Adding strictly correlated electrons to 7 sites of a square lattice

A finite lattice model has any number of electrons, at most one per site. The sites are A (1,0), B (0,1), C (1,1), D (2,1), E (3,1), F (2,2), G (2,3):

    A
  B C D E
      F
      G

The Coulomb pair energy 60/r is rounded to w = 60, 42, 30, 27, 21, 20, 19 at squared distances r² = 1, 2, 4, 5, 8, 9, 10. For 0 ≤ x ≤ 0.8 the mean occupations are ρ = A 0.2 + x, B 0.1 + x, C 0.9, D 0.9, E 0.4, F 0.9, G x. A plan is a mixture of configurations (lists of occupied sites) with these means, and V(x) is the least mean repulsion of any plan.

The pair energies are
   B  C  D  E  F  G
A 42 60 42 27 27 19
B    60 30 20 27 21
C       60 30 42 27
D          60 60 30
E             42 27
F                60

Lower bounds. For a potential u on the sites, let c be the least of repulsion minus summed u over the 128 configurations. Averaging over a plan gives V(x) ≥ c + Σ u_i ρ_i(x), a line of slope u_A + u_B + u_G. Each u below is optimal at the stated x, and a configuration that attains c is in brackets.
1. At x = 0, u = (129, 110, 173, 195, 132, 144, 84) has c = 228 − 578 = −350 (ABDF) and Σuρ = 550.4 + 323x, so V ≥ 200.4 + 323x.
2. At x = 0.8, u = (198, 180, 252, 255, 179, 231, 157) has c = 629 − 1295 = −666 (ABCDEF) and Σuρ = 793.4 + 535x, so V ≥ 127.4 + 535x.
3. Lines 1 and 2 cross at x ≈ 0.34, where u = (149, 137, 206, 218, 152, 202, 136) has c = 358 − 842 = −484 (ABDFG) and Σuρ = 667.7 + 422x, so V ≥ 183.7 + 422x.
4. Lines 1 and 3 cross at x ≈ 0.17, where u = (129, 117, 180, 195, 132, 177, 117) has c = 228 − 618 = −390 (ABDF) and Σuρ = 587.1 + 363x, so V ≥ 197.1 + 363x.
5. Lines 2 and 3 cross at x ≈ 0.50, where u = (171, 159, 228, 225, 152, 202, 136) has c = 450 − 985 = −535 (ABCDF) and Σuρ = 700.4 + 466x, so V ≥ 165.4 + 466x.
6. Lines 1 and 4 cross at x ≈ 0.08, where u = (129, 117, 180, 195, 132, 151, 91) has c = 228 − 592 = −364 (ABDF) and Σuρ = 563.7 + 337x, so V ≥ 199.7 + 337x.
7. Lines 3 and 4 cross at x ≈ 0.23, where u = (142, 130, 193, 208, 145, 190, 130) has c = 358 − 800 = −442 (ABDFG) and Σuρ = 631.3 + 402x, so V ≥ 189.3 + 402x.
8. Lines 3 and 5 cross at x ≈ 0.42, where u = (164, 152, 221, 218, 152, 202, 136) has c = 377 − 891 = −514 (ABCEF) and Σuρ = 685.7 + 452x, so V ≥ 171.7 + 452x.
9. Lines 2 and 5 cross at x ≈ 0.55, where u = (190, 177, 246, 244, 171, 220, 154) has c = 555 − 1182 = −627 (ABCDEG) and Σuρ = 763.1 + 521x, so V ≥ 136.1 + 521x.
10. Lines 3 and 7 cross at x = 0.28, where u = (145, 133, 199, 211, 148, 195, 133) has c = 358 − 817 = −459 (ABDFG) and Σuρ = 646 + 411x, so V ≥ 187 + 411x.
11. Lines 5 and 9 cross at x ≈ 0.53, where u = (174, 159, 228, 228, 155, 202, 136) has c = 450 − 991 = −541 (ABCDF) and Σuρ = 704.9 + 469x, so V ≥ 163.9 + 469x.
12. Lines 2 and 9 cross at x ≈ 0.62, where u = (195, 180, 249, 252, 176, 228, 157) has c = 555 − 1209 = −654 (ABCDEG) and Σuρ = 783.5 + 532x, so V ≥ 129.5 + 532x.
13. Lines 7 and 10 cross at x ≈ 0.26, where u = (143, 131, 195, 209, 146, 191, 131) has c = 358 − 805 = −447 (ABDFG) and Σuρ = 635.6 + 405x, so V ≥ 188.6 + 405x.
14. Lines 9 and 11 cross at x ≈ 0.53, where u = (190, 175, 244, 244, 171, 218, 152) has c = 555 − 1176 = −621 (ABCDEG) and Σuρ = 759.3 + 517x, so V ≥ 138.3 + 517x.

Upper bounds. At both ends, and wherever the highest line changes, a plan attains it:
x = 0: 0.5 CDF + 0.2 CDEF + 0.1 ABDF + 0.1 ACEF + 0.1 CDE costs 0.5·162 + 0.2·294 + 0.1·228 + 0.1·228 + 0.1·150 = 200.4.
Lines 1 and 6, x = 0.7/14 = 0.05: 0.45 CDF + 0.2 CDEF + 0.1 ABDF + 0.1 ACEF + 0.05 ACDF + 0.05 BCDE + 0.05 CDEG costs 0.45·162 + 0.2·294 + 0.1·228 + 0.1·228 + 0.05·291 + 0.05·260 + 0.05·234 = 216.55.
Lines 6 and 4, x = 2.6/26 = 0.1: 0.3 CDF + 0.2 CDEF + 0.1 ABDF + 0.1 ACDF + 0.1 ACEF + 0.1 BCDF + 0.1 CDEG costs 0.3·162 + 0.2·294 + 0.1·228 + 0.1·291 + 0.1·228 + 0.1·279 + 0.1·234 = 233.4.
Lines 4 and 7, x = 7.8/39 = 0.2: 0.2 ACDF + 0.2 BCDF + 0.2 CDEF + 0.1 ABDF + 0.1 ACEF + 0.1 CDEG + 0.1 CDFG costs 0.2·291 + 0.2·279 + 0.2·294 + 0.1·228 + 0.1·228 + 0.1·234 + 0.1·279 = 269.7.
Lines 7 and 13, x = 0.7/3 = 7/30: 7/30 ACDF + 7/30 BCDF + 0.2 CDEF + 0.1 ABDFG + 0.1 ACEF + 0.1 CDEG + 1/30 CDFG costs (7/30)·291 + (7/30)·279 + 0.2·294 + 0.1·358 + 0.1·228 + 0.1·234 + (1/30)·279 = 283.1.
Lines 13 and 10, x = 1.6/6 = 4/15: 4/15 ACDF + 0.2 CDEF + 1/6 BCDF + 0.1 ABDFG + 0.1 ACEF + 0.1 BCDEG + 1/15 CDFG costs (4/15)·291 + 0.2·294 + (1/6)·279 + 0.1·358 + 0.1·228 + 0.1·365 + (1/15)·279 = 296.6.
Lines 10 and 3, x = 3.3/11 = 0.3: 0.3 ACDF + 0.2 BCDF + 0.2 CDEF + 0.1 ABDFG + 0.1 ACEFG + 0.1 BCDEG costs 0.3·291 + 0.2·279 + 0.2·294 + 0.1·358 + 0.1·361 + 0.1·365 = 310.3.
Lines 3 and 8, x = 12/30 = 0.4: 0.3 ACDF + 0.2 BCDEF + 0.1 ABDFG + 0.1 ACDFG + 0.1 ACEFG + 0.1 BCDEG + 0.1 BCDF costs 0.3·291 + 0.2·431 + 0.1·358 + 0.1·427 + 0.1·361 + 0.1·365 + 0.1·279 = 352.5.
Lines 8 and 5, x = 6.3/14 = 0.45: 0.25 ACDFG + 0.2 ACDF + 0.2 BCDEF + 0.1 ABCEF + 0.1 ABDFG + 0.1 BCDEG + 0.05 BCDF costs 0.25·427 + 0.2·291 + 0.2·431 + 0.1·377 + 0.1·358 + 0.1·365 + 0.05·279 = 375.1.
Lines 5 and 11, x = 1.5/3 = 0.5: 0.3 ACDFG + 0.2 BCDEF + 0.1 ABCDF + 0.1 ABCEF + 0.1 ABDFG + 0.1 ACDF + 0.1 BCDEG costs 0.3·427 + 0.2·431 + 0.1·450 + 0.1·377 + 0.1·358 + 0.1·291 + 0.1·365 = 398.4.
Lines 11 and 14, x = 25.6/48 = 8/15: 11/30 ACDFG + 1/6 ABCDF + 1/6 BCDEF + 0.1 ABCEF + 0.1 BCDEG + 1/15 ABDFG + 1/30 ABDEF costs (11/30)·427 + (1/6)·450 + (1/6)·431 + 0.1·377 + 0.1·365 + (1/15)·358 + (1/30)·377 = 12421/30.
Lines 14 and 9, x = 2.2/4 = 0.55: 0.35 ACDFG + 0.2 BCDEF + 0.15 ABCDF + 0.1 ABCEF + 0.1 ABDFG + 0.05 ABCDEG + 0.05 BCDEG costs 0.35·427 + 0.2·431 + 0.15·450 + 0.1·377 + 0.1·358 + 0.05·555 + 0.05·365 = 422.65.
Lines 9 and 12, x = 6.6/11 = 0.6: 0.3 ACDFG + 0.2 ABCDF + 0.2 BCDEF + 0.1 ABCDEG + 0.1 ABCEFG + 0.1 ABDFG costs 0.3·427 + 0.2·450 + 0.2·431 + 0.1·555 + 0.1·531 + 0.1·358 = 448.7.
Lines 12 and 2, x = 2.1/3 = 0.7: 0.3 ABCDFG + 0.2 ACDFG + 0.1 ABCDEG + 0.1 ABCDF + 0.1 ABCEFG + 0.1 ABDEF + 0.1 BCDEF costs 0.3·607 + 0.2·427 + 0.1·555 + 0.1·450 + 0.1·531 + 0.1·377 + 0.1·431 = 501.9.
x = 0.8: 0.5 ABCDFG + 0.1 ABCDEF + 0.1 ABCDEG + 0.1 ABCEFG + 0.1 ABDEF + 0.1 ACDFG costs 0.5·607 + 0.1·629 + 0.1·555 + 0.1·531 + 0.1·377 + 0.1·427 = 555.4.
Mixing neighbouring plans attains it in between, so V is exact throughout. Its greatest sag below its end-to-end chord is 25.4, and relative to that the largest gap was 68% with 2 lines, 14% with 3 or 4, 4.2% with 5 or 6, 3.9% with 7 or 8, 0.93% with 9 to 11, 0.26% with 12 and 0.24% with 13.

At a kink two potentials are optimal, so their difference stops a combination of counts n from fluctuating:
x | slope | in every optimal plan
0.05 | 323 → 337 | n(BCFG) = 2
0.1 | 337 → 363 | n(FG) = 1
0.2 | 363 → 402 | n(ABCDEFG) = 4
7/30 | 402 → 405 | 2n(C) + n(ABDEFG) = 5
4/15 | 405 → 411 | 2n(CF) + n(ABDEG) = 6
0.3 | 411 → 422 | 7n(CDF) + 4n(ABE) + 3n(G) = 25, and also n(CDFG) = 3
0.4 | 422 → 452 | n(ABC) = 2
0.45 | 452 → 466 | n(ABCD) = 3
0.5 | 466 → 469 | n(ADE) = 2
8/15 | 469 → 517 | n(ABCDEFG) = 5
0.55 | 517 → 521 | n(BCFG) = 3
0.6 | 521 → 532 | 8n(DF) + 5n(AE) + 3n(BCG) = 27, and also n(ADEF) = 3
0.7 | 532 → 535 | n(ACDEF) = 4
For any bias b between 469 and 517, V(x) − bx is least at x = 8/15. Of the slope's overall rise of 212, the kinks where the total number is sharp carry 39 at x = 0.2 (four electrons) and 48 at x = 8/15 (five electrons).